A screened interlayer exciton

For layers 1 apart with screening length r₀ = 10, the attraction is modelled as v = ∫₀^∞ e^(−t) dt/√(r² + 1 + 100t²). In excitonic units the relative motion in the continuum plane has H = −½∇² + V, with V = −v. Enclose E, the lowest level with angular momentum m = 0.

Bounds are rounded outwards (lower ones down, upper ones up), and coefficients so as to lower each tangent and raise the parabola. Gaps and percentages come from the printed numbers.

Near 0, v ≈ 0.2510, and far out v ≈ 1/r − 100.5/r³. Since V ≥ −1/r, the Coulomb level with no nodes, n = 1/2, gives E ≥ −1²/(2·0.5²) = −2. V is convex in 1/r, so it lies above its tangent at r = 1.9, −0.1182 − 0.1247/r. Hence E ≥ −0.1182 − 0.1247²/(2·0.5²) ≥ −0.1494. V is concave in r², so it lies below the parabola −0.1686 + 0.00228r² that touches at r = 3.9. Its frequency is ω = √0.00456, so E ≤ −0.1686 + ω ≤ −0.101.

The positive function ψ = (r + 2.9)^(1.392) exp(−0.48r) has
  Hψ/ψ = V − 0.1152 + 0.90816/(r + 2.9) − 0.272832/(r + 2.9)².
Interval arithmetic shows that this exceeds −0.123 everywhere, so by Barta's theorem E does too.
Some values, each from the unrounded v:
r | r·v | V | tangent | parabola | Hψ/ψ
0.1 | 0.0251 | −0.251 | −1.37 | −0.169 | −0.0933
0.4 | 0.0977 | −0.244 | −0.430 | −0.168 | −0.109
0.9 | 0.202 | −0.224 | −0.257 | −0.167 | −0.119
2 | 0.361 | −0.180 | −0.181 | −0.159 | −0.122
3 | 0.457 | −0.152 | −0.160 | −0.148 | −0.121
4 | 0.529 | −0.132 | −0.149 | −0.132 | −0.122
5 | 0.585 | −0.117 | −0.143 | −0.112 | −0.122
9 | 0.728 | −0.0809 | −0.132 | 0.0161 | −0.122
20 | 0.880 | −0.0440 | −0.124 | 0.743 | −0.120

Temple's E ≥ ⟨H⟩ − variance/(ρ − ⟨H⟩) needs a floor ρ under all but one level of m = 0. The tangent at r = 6, with n = 3/2, gives −0.0415 − 0.3825²/(2·1.5²) ≥ −0.0741. That is used as ρ. The trial φ = (1 + 0.43r)exp(−0.43r) has Hφ = (0.1849 − 0.0397535r)exp(−0.43r) + Vφ, so ⟨H⟩ ≈ 0.03082 − 0.15179 = −0.12097, the first term being kinetic, with variance 2.40e-5. Subtracting 2.40e-5/0.0469 gives E ≥ −0.1215.

Lehmann's and Ritz's bounds from (1 + αr)exp(−αr), with a geometric sequence of α chosen afresh in each row. The moments (uncertified) are Ritz's, and the variance is that of the mixture with the highest Temple bound. Gaps are relative to the binding at the best upper bound.
functions | first α | ratio | ⟨r⟩ | ⟨v⟩ | variance | lower | upper | gap/binding | seconds, given the α
1 | 0.43 | – | 3.62 | 0.152 | 2.4e-5 | −0.12149 | −0.12097 | 0.0043 | 0.07
2 | 0.46 | 1.5 | 3.56 | 0.152 | 1.7e-6 | −0.121051 | −0.121013 | 3.1e-4 | 0.02
3 | 0.46 | 1.5 | 3.57 | 0.152 | 1.1e-6 | −0.121034 | −0.121013 | 1.7e-4 | 0.03
5 | 0.3 | 1.5 | 3.57 | 0.152 | 1.3e-8 | −0.12101504 | −0.12101481 | 1.9e-6 | 0.04
8 | 0.2 | 1.5 | 3.57 | 0.152 | 3.8e-10 | −0.1210148511 | −0.1210148431 | 6.6e-8 | 0.06

So −0.1210148511 ≤ E ≤ −0.1210148431. Half of the variance comes from r < 0.39 with one function, and from r < 4.5 with 8. Relative to the binding energy, the earlier lower bounds fall short of the best upper one by 1550% (Coulomb), 23% (tangent) and 1.6% (Barta).

Some low levels:
m, level | tangent | parabola | lower | upper
0, 1 | −0.1494 | −0.101 | −0.12102 | −0.12101
1, 1 | −0.0741 | −0.0564 | −0.06739 | −0.06738
0, 2 | −0.0741 | −0.0356 | −0.05267 | −0.05266
2, 1 | −0.04442 | −0.0356 | −0.04198 | −0.04197
1, 2 | −0.04442 | −0.024 | −0.03658 | −0.03657
0, 3 | −0.04442 | −0.01709 | −0.03036 | −0.03035
So 2p lies at least 0.0147 below 2s, with which 1/r makes it degenerate. The first two s levels' upper bounds give binding energies in the ratio 2.3, against 9 for 1/r.